An interlayer exciton in a magnetic field

The carriers' planes are d = 0.5 apart, so v = 1/√(r² + 0.25). In excitonic units the relative motion in the continuum plane has H = −½∇² + V, with V = −v + 0.0078125r² for equal masses and zero pseudomomentum in a field B = 0.25. Enclose E, the second level with angular momentum m = 2.

Bounds are rounded outwards (lower ones down, upper ones up), and coefficients so as to lower each tangent and raise the parabola. Gaps and percentages come from the printed numbers.

On radial functions, with measure r dr, H = −½(d²/dr² + (1/r)d/dr) + 2/r² + V. Near 0, v ≈ 2 − 4r², and far out v ≈ 1/r − 0.125/r³. Since V ≥ −1/r, the Coulomb level with one node, n = 7/2, gives E ≥ −1²/(2·3.5²) = −2/49. V is convex in 1/r, so it lies above its tangent at r = 4.7, 0.5153 − 2.606/r. Hence E ≥ 0.5153 − 2.606²/(2·3.5²) ≥ 0.2381. V is concave in r², so it lies below the parabola −0.2485 + 0.01011r² that touches at r = 6. Its frequency is ω = √0.02022, so E ≤ −0.2485 + 5ω ≤ 0.4625.

Some values, each from the unrounded v:
r | r·v | V | tangent | parabola
0.2 | 0.371 | −1.86 | −12.5 | −0.248
0.5 | 0.707 | −1.41 | −4.70 | −0.246
1 | 0.894 | −0.887 | −2.09 | −0.238
3 | 0.986 | −0.258 | −0.353 | −0.158
4 | 0.992 | −0.123 | −0.136 | −0.0867
5 | 0.995 | −0.00369 | −0.00590 | 0.00425
8 | 0.998 | 0.375 | 0.190 | 0.399
10 | 0.999 | 0.681 | 0.255 | 0.763
30 | 1.00 | 7.00 | 0.428 | 8.85

Temple's E ≥ ⟨H⟩ − variance/(ρ − ⟨H⟩) needs a floor ρ under all but two levels of m = 2. The tangent at r = 5.5, with n = 9/2, gives 0.7075 − 3.588²/(2·4.5²) ≥ 0.3896, which is below E. Counting nodes in a staircase below V gives ρ = 0.656.

Lehmann's and Ritz's bounds from r² (1 + αr)exp(−αr), with a geometric sequence of α chosen afresh in each row. The moments (uncertified) are Ritz's, and the variance is that of the mixture with the highest Temple bound. Gaps are relative to the last ⟨v⟩.
functions | first α | ratio | ⟨r⟩ | ⟨v⟩ | variance | lower | upper | gap/⟨v⟩ | seconds, given the α
2 | 0.88 | 1.2 | 5.02 | 0.287 | 0.026 | 0.31 | 0.44 | 0.54 | 0.01
3 | 1 | 1.2 | 5.19 | 0.254 | 0.011 | 0.370 | 0.411 | 0.17 | 0.01
4 | 1 | 1.2 | 5.54 | 0.236 | 0.0041 | 0.390 | 0.407 | 0.071 | 0.02
6 | 0.9 | 1.2 | 5.32 | 0.241 | 0.0016 | 0.3964 | 0.4003 | 0.016 | 0.02
9 | 0.7 | 1.2 | 5.37 | 0.239 | 2.9e-4 | 0.39911 | 0.39956 | 0.0019 | 0.03
13 | 0.5 | 1.2 | 5.36 | 0.239 | 9.7e-6 | 0.399420 | 0.399453 | 1.4e-4 | 0.03
18 | 0.3 | 1.2 | 5.36 | 0.239 | 3.6e-6 | 0.399438 | 0.399450 | 5.0e-5 | 0.05

So 0.399438 ≤ E ≤ 0.399450. Half of the variance comes from r < 1.7 with two functions, and from r < 7.4 with 18. Relative to ⟨v⟩, the earlier lower bounds fall short of the best upper one by 184% (Coulomb) and 68% (tangent).

Varying d:
d | tangent | parabola | lower | upper
0.175 | 0.237 | 0.4619 | 0.39513 | 0.39517
0.35 | 0.2376 | 0.4622 | 0.39703 | 0.39707
0.5 | 0.2381 | 0.4625 | 0.39943 | 0.39945
0.7 | 0.2393 | 0.4631 | 0.40336 | 0.40340
1.4 | 0.2453 | 0.4662 | 0.42016 | 0.42021